A stack of six layers of electrons

Fermions with the Coulomb interaction fill parallel planes, each with density 1/(πr_s²) and a neutralizing background in that plane, with no tunnelling. In Hartree units, we bound the ground-state energy per particle, ε, for d = 1, 2 and 5.

Layer | Height z | Charge | r_s | Flavours | Principal masses
1 | 0 | −1 | 2 | 6 | 1, 9
2 | d | −1 | 2 | 6 | 2
3 | 2d | −1 | 1.5 | 2 | 1, 5
4 | 3d | −1 | 2 | 2 | 2, 4
5 | 5d | −1 | 3 | 2 | 1, 2
6 | 6d | −1 | 1.5 | 1 | 1

Bounds on ε are rounded outwards (lower ones down, upper ones up). Gaps and the trial's gain come from the printed numbers.

A layer with ν flavours has kinetic energy at least t = 1/(ν m r_s²), and its Fermi sea has the exchange energy −8/(3π√ν r_s), with m the masses' geometric mean and exchange reduced by the ellipse. From above, each layer is independently a sea, a polarized sea or a crystal (a polarized determinant of Gaussians on a triangular lattice). Let x be its share of the particles.

Layer | Share x | t | Exchange | Best state | Kinetic | Potential
1 | 9/63 | 0.01389 | −0.161 | polarized | 0.0833 | −0.3945
2 | 9/63 | 0.02083 | −0.173 | crystal | 0.1574 | −0.4584
3 | 16/63 | 0.09938 | −0.385 | polarized | 0.1988 | −0.5438
4 | 9/63 | 0.04419 | −0.298 | crystal | 0.1181 | −0.4584
5 | 4/63 | 0.03928 | −0.199 | polarized | 0.0786 | −0.2808
6 | 16/63 | 0.44444 | −0.566 | sea | 0.4444 | −0.5659
So Σxt = 0.15188 and ε ≤ −0.267.

From below (Onsager, Lieb–Narnhofer), smear each charge of layer i, and its background, over a ball of radius Rᵢ, and let zᵢⱼ be the layers' distances. By Newton's theorem that can only lower repulsion. The smeared energy is positive, once the self-energies 3x/(5R) are added. A sheet's potential is −2πn|z|, so unsmearing the backgrounds costs xᵢ⟨|zᵢⱼ + h − h′| − zᵢⱼ⟩/r_s,j² for each ordered pair of layers, h and h′ being heights in their balls. Within a layer that's 18xR/(35r_s²). For hollow shells 3/5 and 18/35 become 1/2 and 2/3.

d = 1 | 1 | 2 | 3 | 4 | 5 | 6
R | 1.63 | 1.36 | 1.28 | 1.49 | 1.66 | 1.51
R/r_s | 0.82 | 0.68 | 0.85 | 0.75 | 0.55 | 1.0
self-energy | 0.05259 | 0.06303 | 0.11905 | 0.05753 | 0.02295 | 0.10091
own background | 0.02994 | 0.02498 | 0.07430 | 0.02737 | 0.00602 | 0.08766
The overlap 3–4 (1.28 + 1.49 > 1) costs 0.01389, 2–3 (1.36 + 1.28 > 1) costs 0.01160, 1–2 (1.63 + 1.36 > 1) costs 0.01012, 5–6 (1.66 + 1.51 > 1) costs 0.00952 and 1–3 (1.63 + 1.28 > 2) costs 0.00054. The remaining overlaps 1–4, 2–4 and 4–5 together cost 0.00054. So ε ≥ 0.15188 − 0.41606 − 0.25027 − 0.04621, which certifies −0.561.

d = 2 | 1 | 2 | 3 | 4 | 5 | 6
R | 1.95 | 1.78 | 1.5 | 1.9 | 2.24 | 1.58
R/r_s | 0.98 | 0.89 | 1.0 | 0.95 | 0.75 | 1.1
self-energy | 0.04396 | 0.04815 | 0.10159 | 0.04511 | 0.01701 | 0.09644
own background | 0.03582 | 0.03269 | 0.08707 | 0.03490 | 0.00813 | 0.09172
The overlap 1–2 (1.95 + 1.78 > 2) costs 0.00245, 5–6 (2.24 + 1.58 > 2) costs 0.00234, 3–4 (1.5 + 1.9 > 2) costs 0.00233 and 2–3 (1.78 + 1.5 > 2) costs 0.00173. The remaining overlap 4–5 costs less than 0.00001. So ε ≥ 0.15188 − 0.35226 − 0.29033 − 0.00886, which certifies −0.500.

d = 5 | 1 | 2 | 3 | 4 | 5 | 6
R | 2.16 | 2.16 | 1.62 | 2.16 | 3.24 | 1.62
R/r_s | 1.1 | 1.1 | 1.1 | 1.1 | 1.1 | 1.1
self-energy | 0.03968 | 0.03968 | 0.09406 | 0.03968 | 0.01176 | 0.09406
own background | 0.03967 | 0.03967 | 0.09404 | 0.03967 | 0.01176 | 0.09404
No two layers' balls overlap. So ε ≥ 0.15188 − 0.31892 − 0.31885, which certifies −0.486.

ε ≥ | d = 1 | d = 2 | d = 5
equal shells | −0.597 (R = 1.14) | −0.531 (R = 1.36) | −0.522 (R = 1.49)
unequal shells | −0.593 | −0.525 | −0.512
unequal balls | −0.561 | −0.500 | −0.486
best gap/0.419, the trial's gain over Σxt | 70% | 56% | 52%